One electron on the bare nuclei of C₂H₇NO (SMILES CNCO)

The 11 nuclei of C₂H₇NO are fixed by this idealized Z-matrix, in bohr and degrees:
C1
N2 C1 2.75
C3 N2 2.75 C1 111
O4 C3 2.65 N2 107 C1 180
H5 C1 2.05 N2 111 C3 −60
H6 C1 2.05 N2 112 C3 60
H7 C1 2.05 N2 109 C3 180
H8 N2 1.95 C1 109 H5 180
H9 C3 2.05 N2 112 C1 −60
H10 C3 2.05 N2 112 C1 60
H11 O4 1.85 C3 103 N2 −40
One nonrelativistic electron in ℝ³ has H = −½Δ − Σ Zᵢ/rᵢ in atomic units. We enclose the deepest levels of this ion, C₂H₇NO³³⁺.

Bounds are rounded outwards (lower ones down, upper ones up). Percentages come from the printed numbers.

Near a nucleus Z, the other 10 attract by Φ + U₁ + U₂ + …, where the multipole Uₗ has the angular mean square (Mₗrˡ)²/(2l+1), so M₁ is the field. Its 1s level should be near e = −Z²/2 − Φ. Distances are shown rounded, but all sums use them unrounded.
C1: Φ = 7/2.75 + 6/4.53 + 8/6.81 + 3×1/2.05 + 1/3.85 + 2×1/5.06 + 1/6.87 ≈ 7.308, so e ≈ −25.308. The fields, 0.93 from N2, 0.29 from C3, 0.24 from H5, 0.24 from H6 and 6 more, combine to M₁ = 1.23; M₂ = 0.306 and M₃ = 0.227.
N2: Φ = 2×6/2.75 + 8/4.34 + 1/3.98 + 3×1/3.999 + 1/3.93 + 1/1.95 + 1/4.23 ≈ 8.212, so e ≈ −32.712. The fields, 0.79 from C1, 0.79 from C3, 0.42 from O4, 0.26 from H8 and 6 more, combine to M₁ = 1.01; M₂ = 0.398 and M₃ = 0.222.
C3: Φ = 6/4.53 + 7/2.75 + 8/2.65 + 1/5.03 + 1/5.06 + 1/6.30 + 1/3.85 + 2×1/2.05 + 1/3.56 ≈ 8.959, so e ≈ −26.959. The fields, 1.1 from O4, 0.93 from N2, 0.29 from C1, 0.24 from H9 and 6 more, combine to M₁ = 1.08; M₂ = 0.380 and M₃ = 0.306.
O4: Φ = 6/6.81 + 7/4.34 + 6/2.65 + 1/7.44 + 1/7.47 + 1/8.27 + 1/4.74 + 2×1/3.85 + 1/1.85 ≈ 6.418, so e ≈ −38.418. The fields, 0.85 from C3, 0.37 from N2, 0.29 from H11, 0.13 from C1 and 6 more, combine to M₁ = 1.49; M₂ = 0.365 and M₃ = 0.171.

Cutting space into disjoint balls and their exterior, with Neumann conditions, lowers every level. For a nucleus alone in a ball of radius d, the slopes of hydrogen's regular s and p solutions at Zd give floors, in units of Z²: O (d = 1) has its first two levels above −0.501×64 and −0.159×64; N (d = 0.8) has its first two levels above −0.503×49 and −0.181×49; C (d = 0.9) has its first two levels above −0.504×36 and −0.183×36; H (d = 0.6) has no level under −2.557. In N2's ball the others attract by at most Σ Z/(distance − 0.8) ≈ 2×6/1.95 + 8/3.54 + 1/3.18 + 3×1/3.20 + 1/3.13 + 1/1.15 + 1/3.43, which rounds up to 11.2. The exterior's potential is harmonic, so it is lowest on some ball's surface. For each ball, here are that attraction, the floors under its first two levels, and the floor under the potential on its surface.
ball | others | first | second | surface
C1 | 10.4 | −28.6 | −17.0 | −17.1
N2 | 11.2 | −35.9 | −20.1 | −20.0
C3 | 13.2 | −31.4 | −19.8 | −19.9
O4 | 9.4 | −41.5 | −19.6 | −17.4
H11 (the worst H) | 12.5 | −15.1 | – | −14.2
So at most 4 levels lie under ρ = −20.1, set by N2's second level, and the ground energy is at least −41.5, against −578 for the united atom.

With that count, Temple's lower bound lies about σ²/(−20.1 − e) under the energy of a trial function with variance σ². A plain 1s has σ² ≈ M₁²/Z² + 9M₂²/2Z⁴ + 45M₃²/Z⁶. The factor 1 + Σ Uₗ(1/(lZ²) + r/((l+1)Z)), over l ≤ L, cancels those multipoles and gains about 9M₁²/4Z⁴ + 15M₂²/2Z⁶ + 525M₃²/8Z⁸.
C1: σ² ≈ 1.23²/36 + 0.306²/288 + 0.227²/1037 ≈ 0.042, and with every remainder bounded it is at most 0.044, costing 0.044/5.21 = 0.0084. Polarizing gains 0.0026 + 1.5×10⁻⁵ + 2.0×10⁻⁶, and leaves σ² ≤ 0.00068, 0.00016, 8.5×10⁻⁵ for L = 1, 2, 3.
N2: σ² ≈ 1.01²/49 + 0.398²/534 + 0.222²/2614 ≈ 0.021, and with every remainder bounded it is at most 0.022, costing 0.022/12.6 = 0.0017. Polarizing gains 0.00096 + 1.0×10⁻⁵ + 5.6×10⁻⁷, and leaves σ² ≤ 0.00033, 3.3×10⁻⁵, 9.4×10⁻⁶ for L = 1, 2, 3.
C3: σ² ≈ 1.08²/36 + 0.380²/288 + 0.306²/1037 ≈ 0.033, and with every remainder bounded it is at most 0.034, costing 0.034/6.86 = 0.0050. Polarizing gains 0.0020 + 2.3×10⁻⁵ + 3.7×10⁻⁶, and leaves σ² ≤ 0.00071, 0.00018, 5.4×10⁻⁵ for L = 1, 2, 3.
O4: σ² ≈ 1.49²/64 + 0.365²/910 + 0.171²/5825 ≈ 0.035, and with every remainder bounded it is at most 0.035, costing 0.035/18.3 = 0.0019. Polarizing gains 0.0012 + 3.8×10⁻⁶ + 1.1×10⁻⁷, and leaves σ² ≤ 0.00021, 1.9×10⁻⁵, 1.3×10⁻⁵ for L = 1, 2, 3.

Lehmann's method treats the 4 functions together: if (H−λ)(H−ρ) is negative on the span of m of them, m levels lie between λ and ρ. Terms between sites are bounded by Cauchy–Schwarz. This and Ritz's upper bounds take 0.5 s of interval arithmetic. The table has each level's enclosure without polarization, its widths before rounding as L grows, and the best enclosure.
level | near | L=0 | widths at L=1, 2, 3 | best | width/Φ
1 | O4 | [−38.4195, −38.4175] | 1×10⁻⁵, 9×10⁻⁷, 6×10⁻⁷ | [−38.4187635, −38.4187628] | 1×10⁻⁵%
2 | N2 | [−32.7138, −32.7120] | 3×10⁻⁵, 3×10⁻⁶, 7×10⁻⁷ | [−32.7130279, −32.7130271] | 1×10⁻⁵%
3 | C3 | [−26.9643, −26.9594] | 0.0001, 2×10⁻⁵, 8×10⁻⁶ | [−26.961457, −26.961448] | 0.0001%
4 | C1 | [−25.3160, −25.3077] | 0.0001, 3×10⁻⁵, 2×10⁻⁵ | [−25.31042, −25.31040] | 0.0003%

The C levels spread over at least 1.65, from C3 up to C1. To more digits C1's e is in [−25.3077302, −25.3077301], so level 4 lies between 0.00266 and 0.00269 below it. The balls' −41.5 was 8.0% too low.